Completing the square for LiH₂⁴⁺ as a bent triatomic

Nuclei 1–3, of charges 3, 1, 1, are fixed in the xy plane with R₁₂ = 0.8, R₂₃ = 1.2 and an angle of 90° at 2, which the x axis bisects. An electron in ℝ³, at distances r₁, r₂, r₃ from them, has H = −½Δ − 3/r₁ − 1/r₂ − 1/r₃ in atomic units. We bound its ground energy E from below by an inequality that holds point by point.

Bounds are rounded outwards (lower ones down, upper ones up), and the proved floor on W also leaves a small margin. Gaps, and the percentages of them closed, come from the printed numbers.

For any real vector field F, ‖∇ψ + Fψ‖² ≥ 0 shows that E is at least the infimum of W = V + ½div F − ½|F|², V being H's potential. With unit vectors uᵢ pointing away from the nuclei, div uᵢ = 2/rᵢ. So F = 3u₁ + u₂ + u₃ cancels V exactly, but reaches |F| = 5 far away and proves only E ≥ −12.5.

The point group is Cs, and no two sites are equivalent. The distances are
site | to 1 | to 2 | to 3
1 | 0 | 0.8 | 1.44
2 | 0.8 | 0 | 1.2
3 | 1.44 | 1.2 | 0

Keep those cusps but let F = Σ fᵢuᵢ weaken with tᵢ = rᵢ/(rᵢ + 1). Then V + ½div F = Σ [(fᵢ − Zᵢ)/rᵢ + ½uᵢ·∇fᵢ], Zᵢ being the charges. Tuning the coefficients, and then searching among round ones nearby, gives
f₁ = 3 − 2.5t₁ − 2.5t₁² + 4.5t₁t₂ + 2t₁t₃,
f₂ = 1 − 2t₂ − 2t₂² + t₂t₁ + 2t₂t₃,
f₃ = 1 − t₃ − t₃² − 0.5t₃t₁ + 0.5t₃t₂.
Far away every t is 1, so Σ fᵢ = 4.5 + 0 + (−1) = 3.5 and W = −6.125. At some nearer points, in floating point, with W from the two rounded columns before it:
point | all tᵢ | all fᵢ | V + ½div F | ½F² | W
centroid | 0.40 0.32 0.46 | 2.55 0.57 0.32 | −3.636 | 2.770 | −6.406
midway 1–2 | 0.29 0.29 0.56 | 2.77 0.67 0.13 | −3.498 | 2.132 | −5.630
midway 2–3 | 0.50 0.38 0.38 | 2.34 0.44 0.46 | −3.600 | 2.714 | −6.314
midway 1–3 | 0.42 0.42 0.42 | 2.65 0.34 0.41 | −3.281 | 2.879 | −6.160
1 beyond 1, seen from the centroid | 0.50 0.63 0.71 | 3.25 0.15 −0.16 | −0.810 | 5.245 | −6.055
At a nucleus W stays finite, but can depend on the direction of approach: −5.56 ± 1.08 at 1, −5.97 ± 0.89 at 2 and −5.79 ± 0.91 at 3. The lowest value that a search finds is −6.937, at the distances 0.49, 0.86, 1.5 from the nuclei. Points prove nothing between them, so interval arithmetic covers space, up to symmetry, with about 30000 boxes, and proves W ≥ −6.95 in all of them and beyond. Hence E ≥ −6.95.

W is concave in the coefficients, so tuning them is a convex problem. The proved floors below come from unrounded coefficients, tuned with a penalty on their size and a margin far away to spare boxes; the last column is the optimum without those, on sample points and uncertified. If ten million boxes give no proof, the penalty is raised, and the table counts only the last try. Gaps are measured from the top of −6.497 ≤ E ≤ −6.474, which 13 Sturmian shells give in 1.4 s.
terms in fᵢ | coefficients | E ≥ | gap/(−E) | boxes | time | optimum
tᵢ | 3 | −9.7 | 50% | 2000 | 0.1 s | −9.65
up to tᵢ² | 6 | −7.89 | 22% | 10000 | 0.2 s | −7.81
up to tᵢ⁴ | 12 | −7.24 | 12% | 70000 | 0.3 s | −7.22
up to tᵢ², tᵢtⱼ | 12 | −6.92 | 6.9% | 30000 | 0.6 s | −6.88
up to tᵢ³, tᵢtⱼ | 15 | −6.74 | 4.1% | 60000 | 0.8 s | −6.73
up to tᵢ⁴, tᵢtⱼ, tᵢ²tⱼ, tᵢtⱼ² | 30 | −6.511 | 0.57% | 4000000 | 5.5 s | −6.510

From the optimum −7.81, two more powers of tᵢ close 44% of the gap, and the products tᵢtⱼ instead close 70%. Leaving out one product lowers the optimum −6.88 to −7.32 for t₁t₂ (0.8 apart), but widens the fourth row's optimal gap by under a fifth for t₁t₃ (1.44 apart) or t₂t₃ (1.2 apart).